A particle in a floor plan of ten rectangles

· · A B ·
C · D E ·
F G H I J

The columns are 1, 1, 1, 2 and 1 wide, and the rows, from the top, 2, 1 and 1 high. Bound the lowest eigenvalue λ of the continuum −∇² in the lettered region, with ψ = 0 on its walls. How is the kinetic energy shared between the directions?

Bounds, including the ranges in percent, are rounded outwards (lower ones down, upper ones up). Gaps and those ranges come from the printed bounds.

Enlarging the region lowers λ, so the enclosing 6×4 box gives λ ≥ π²(1/36 + 1/16) ≥ 0.8910. Rounding it into a disc of the same area 16 also lowers it (Faber–Krahn), so λ ≥ 2.4048²π/16 ≥ 1.135. Along a wall-to-wall chord of length ℓ, the kinetic energy is at least π²/ℓ² per unit probability. Summed over the axis-parallel chords through a point, 1/ℓ² is 1/36 + 1/16 = 13/144 in H and I; 1/16 + 1/9 = 25/144 in A, B, D and E; 1/36 + 1/4 = 5/18 in F; 1/36 + 1 = 37/36 in G and J; 1/4 + 1 = 5/4 in C. So λ ≥ 13π²/144 ≥ 0.8910.

The inscribed 3×4 rectangle ABDEHI gives λ ≤ 25π²/144 ≤ 1.714. A better trial state mixes the normalized ground states of two rectangles, each extended by zero: u₁ on ABDEHI (3×4, level 1.714) and u₂ on FGHIJ (6×1, level 10.15). Where they overlap, (∫uᵢuⱼ, ∫∇uᵢ·∇uⱼ) is (0.196, 0.176) for u₁u₂. These are rounded to the safe side, and ψ = 50u₁ + u₂ has ∫ψ² ≥ 2520.6 and ∫|∇ψ|² ≤ 4312.75, so λ ≤ 1.712.

Hersch's method gives each shared edge its own number p, and adds p∫ψ² over that edge to the energy on one side and −p∫ψ² on the other, which changes nothing in total. Each rectangle then separates into intervals with these Robin coefficients at their ends (∞ at walls), and λ is at least the lowest rectangle's level. The table gives each interval's two coefficients and its ground state, with rounded constants and coordinates measured within the rectangle, and adds up the exact levels, each rounded down.

rectangle | x ends: ground state | y ends: ground state | level ≥
A | (∞, −0.604): sin(1.05x) | (−0.036, ∞): sin(0.762(2−y)) | 1.098 + 0.580 = 1.678
B | (0.604, ∞): sin(1.05(2−x)) | (−0.035, ∞): sin(0.762(2−y)) | 1.096 + 0.581 = 1.677
C | (∞, ∞): sin(πx) | (−2.88, ∞): sinh(2.86(1−y)) | 9.869 − 8.187 = 1.682
D | (∞, −0.583): sin(1.07x) | (0.584, 0.036): cos(0.727y − 0.68) | 1.151 + 0.527 = 1.678
E | (0.583, ∞): sin(1.04(2−x)) | (0.684, 0.035): cos(0.771y − 0.73) | 1.083 + 0.594 = 1.677
F | (∞, −2.133): sinh(2.07x) | (∞, 2.88): sin(2.44y) | −4.267 + 5.948 = 1.681
G | (2.133, −2.859): cosh(2.86x + 0.96) | (∞, ∞): sin(πy) | −8.190 + 9.869 = 1.679
H | (2.859, −0.491): sin(0.728x + 0.25) | (∞, −0.584): sin(1.07y) | 0.530 + 1.149 = 1.679
I | (0.491, 2.88): sin(0.888(2−x) + 0.30) | (∞, −0.684): sin(0.944y) | 0.789 + 0.890 = 1.679
J | (−2.88, ∞): sinh(2.86(1−x)) | (∞, ∞): sin(πy) | −8.187 + 9.869 = 1.682

Hence λ ≥ 1.677, set by B and E. Subdividing tightens this. Each row below uses the optimal p on its grid for the lower bound, and Rayleigh–Ritz with piecewise biquadratic functions for the upper one. Graded parts grow as 1:3:5:… from both ends.

parts per side | numbers p | functions | lower | upper | gap/upper | time
1 | 11 | 23 | 1.678 | 1.710 | 1.9% | 5 ms
2 equal | 62 | 125 | 1.684 | 1.697 | 0.77% | 20 ms
4 equal | 284 | 569 | 1.6891 | 1.6948 | 0.34% | 30 ms
8 equal | 1208 | 2417 | 1.6917 | 1.6943 | 0.15% | 90 ms
8 graded | 1208 | 2417 | 1.6929 | 1.6941 | 0.071% | 90 ms
16 graded | 4976 | 9953 | 1.69365 | 1.69399 | 0.020% | 0.4 s

The certificate's 1.677 closes 97% of the gap between Faber–Krahn's 1.135 and the upper bound 1.69399.

Let T be the ground state's kinetic energy along the x axis. Multiplying that term by t is the same as dividing lengths along the axis by √t, and the new level is at most 1.69399 + (t − 1)T.

t | lower | upper | hence
0.25 | 0.88859 | 0.88870 | T ≤ 1.08
0.64 | 1.3086 | 1.3090 | T ≤ 1.08
0.81 | 1.4907 | 1.4912 | T ≤ 1.07
1.21 | 1.9166 | 1.9174 | T ≥ 1.06
1.44 | 2.1600 | 2.1610 | T ≥ 1.05
4 | 4.7673 | 4.7726 | T ≥ 1.02

With 1.69365 ≤ λ ≤ 1.69399, T is 62% to 64% of λ along x (the best trial state has 62.9%).